Casimir bounds for a Heisenberg magnet on an infinite decorated chain of five sites per cell

Site i has spin sᵢ and spin vector Sᵢ (ħ = 1). H is the sum of h over all shifts of the site numbers by multiples of 5. Enclose the ground-state energy per cell, e₀, for
  (a) h = S₁·S₄ + 2S₂·S₃ + S₂·S₅ + S₄·S₅ + 2S₄·S₆ + 2S₄·S₇ + 2S₄·S₁₀, with all spins 1/2
  (b) h = 2S₁·S₄ + 2S₂·S₃ + S₂·S₅ + 2S₄·S₅ + S₄·S₆ + S₄·S₇ + 2S₄·S₁₀, with spin 5/2 on sites 1, 3, 4 and 5; 1/2 on site 2
  (c) h = 3S₁·S₄ + S₂·S₃ + S₂·S₅ + 3S₄·S₅ + 2S₄·S₆ + 3S₄·S₇ + S₄·S₁₀, with all spins 1
  (d) h = 2S₁·S₄ + 2S₂·S₃ + 2S₂·S₅ + S₄·S₅ + S₄·S₆ + 2S₄·S₇ − S₄·S₁₀, with spin 1 on sites 1, 2, 4 and 5; 2 on site 3

Bounds are rounded outwards (lower ones down, upper ones up). Percentages come from the rounded numbers as printed.

(a) Giving each term its own lowest eigenvalue, e₀ ≥ −33/4. Larger blocks can do better, and the addition of angular momenta solves some of them. Translates of a term count as the same term.

If the spins of two groups of sites add up to p ≥ q, the scalar product of their spin vectors is at least −q(p + 1). Allowing stars (a site with some of its neighbours), write h as the sum of the left sides in
  S₂·S₃ ≥ −(1/2)·(3/2) = −3/4
  S₇·(S₄ + S₈ + S₁₀) ≥ −(1/2)·(5/2) = −5/4
  S₄·(S₆ + S₁₀) ≥ −(1/2)·2 = −1
  S₄·(S₁ + S₅ + S₆ + S₇ + S₁₀) ≥ −(1/2)·(7/2) = −7/4
The shared terms add up: 1 + 1 = 2 for S₂·S₃, S₄·S₇, S₄·S₆, S₄·S₁₀. So e₀ ≥ −19/4 = −4.75. Allowing fully connected groups gains nothing. Allowing bipartite blocks (two groups with every bond between them) gains nothing.

For an upper bound, take the state, repeated every five sites, with
  S₆ + S₁₀ (spin 1) and S₄ coupled to spin 1/2 up, with scalar product −1 and ⟨S₄ᶻ⟩ = −1/6, ⟨S₆ᶻ⟩ = ⟨S₁₀ᶻ⟩ = 1/3
  the singlet S₂·S₃ = −3/4
In a group of sites at its largest spin p, Sᵢ acts as sᵢ/p times the group's spin, and an inner bond gives sᵢsⱼ. The moments follow from a rule: if spins p and q are coupled to total spin S with Sᶻ = S, the first has the mean z component [S(S+1) + p(p+1) − q(q+1)]/(2S + 2). A bond between separate factors of the state gives ⟨Sᵢᶻ⟩⟨Sⱼᶻ⟩. This gives ⟨h⟩ = (1/3)·(−1/6) + 2·(−3/4) + (−1/6)·(1/3) + 2·(−1/2) + 2·(−1/2) = −65/18 ≤ −3.6111.

Hence −4.75 ≤ e₀ ≤ −3.6111, a gap of 32% of the trial energy's depth below the spectrum's mean (at 0).

(b) Term by term, e₀ ≥ −273/4.

Allowing stars, write h as the sum of the left sides in
  S₂·S₃ ≥ −7/4
  S₂·(S₃ + S₅) ≥ −(1/2)·6 = −3
  S₄·(S₁ + S₅ + S₁₀) ≥ −(5/2)·(17/2) = −85/4
  S₄·(S₁ + S₅ + S₆ + S₇ + S₁₀) ≥ −(5/2)·(23/2) = −115/4
Here 1 + 1 = 2 for S₂·S₃, S₁·S₄, S₄·S₅, S₄·S₁₀. So e₀ ≥ −219/4 = −54.75. Allowing fully connected groups gains nothing. Allowing bipartite blocks gains nothing.

For an upper bound, take the state, repeated every five sites, with
  S₃ and S₂ coupled to spin 2 up, with scalar product −7/4 and ⟨S₂ᶻ⟩ = −1/3, ⟨S₃ᶻ⟩ = 7/3
  S₁ᶻ = S₅ᶻ = 5/2, S₄ᶻ = −5/2
This gives ⟨h⟩ = 2·(5/2)·(−5/2) + 2·(−7/4) + (−1/3)·(5/2) + 2·(−5/2)·(5/2) + (−5/2)·(5/2) + (−5/2)·(−1/3) + 2·(−5/2)·(5/2) = −189/4 = −47.25.

Hence −54.75 ≤ e₀ ≤ −47.25, a gap of 16% of the trial energy's depth below the spectrum's mean (at 0).

(c) Term by term, e₀ ≥ −28.

Allowing stars, write h as the sum of the left sides in
  S₇·(S₄ + S₈ + S₁₀) ≥ −1·4 = −4
  S₄·(S₁ + S₅) ≥ −1·3 = −3
  S₄·(S₁ + S₅ + S₆ + S₇) ≥ −1·5 = −5
  S₄·(S₁ + S₅ + S₆ + S₇ + S₁₀) ≥ −1·6 = −6
Here 1 + 1 + 1 = 3 for S₄·S₇, S₁·S₄, S₄·S₅; 1 + 1 = 2 for S₄·S₆. So e₀ ≥ −18. Allowing fully connected groups gains nothing. Allowing bipartite blocks gains nothing.

For an upper bound, take the state, repeated every five sites, with
  S₁ + S₅ + S₇ (spin 3) and S₄ coupled to spin 2 up, with scalar product −4 and ⟨S₁ᶻ⟩ = ⟨S₅ᶻ⟩ = ⟨S₇ᶻ⟩ = 8/9, ⟨S₄ᶻ⟩ = −2/3
  S₃ᶻ = −1
This gives ⟨h⟩ = 3·(−4/3) + (8/9)·(−1) + (8/9)·(8/9) + 3·(−4/3) + 2·(−2/3)·(8/9) + 3·(−4/3) + (−2/3)·(8/9) = −1124/81 ≤ −13.8765.

Hence −18 ≤ e₀ ≤ −13.8765, a gap of 30% of the trial energy's depth below the spectrum's mean (at 0).

(d) Term by term, e₀ ≥ −23.

Allowing stars, write h as the sum of the left sides in
  −S₄·S₁₀ ≥ −1
  S₁·S₄ ≥ −1·2 = −2
  S₂·(S₃ + S₅) ≥ −4
  S₇·(S₄ + S₈ + S₁₀) ≥ −5
  S₄·(S₁ + S₅ + S₆ + S₇) ≥ −5
Here 1 + 1 = 2 for S₁·S₄, S₂·S₃, S₂·S₅, S₄·S₇. So e₀ ≥ −17. Allowing fully connected groups gains nothing. Allowing bipartite blocks gains nothing.

For an upper bound, take the state, repeated every five sites, with
  S₄ + S₈ + S₁₀ (spin 4) and S₁ + S₇ (spin 2) coupled to spin 2 up, with scalar product −10 and ⟨S₁ᶻ⟩ = ⟨S₇ᶻ⟩ = −2/3, ⟨S₄ᶻ⟩ = ⟨S₁₀ᶻ⟩ = 5/6, ⟨S₈ᶻ⟩ = 5/3
This gives ⟨h⟩ = 2·(−5/4) + 2·(−5/2) + 2·(−5/4) + (5/6)·(5/6) + (5/6)·(−2/3) + 2·(−5/4) − 1 = −481/36 ≤ −13.3611.

Hence −17 ≤ e₀ ≤ −13.3611, a gap of 27% of the trial energy's depth below the spectrum's mean (at 0).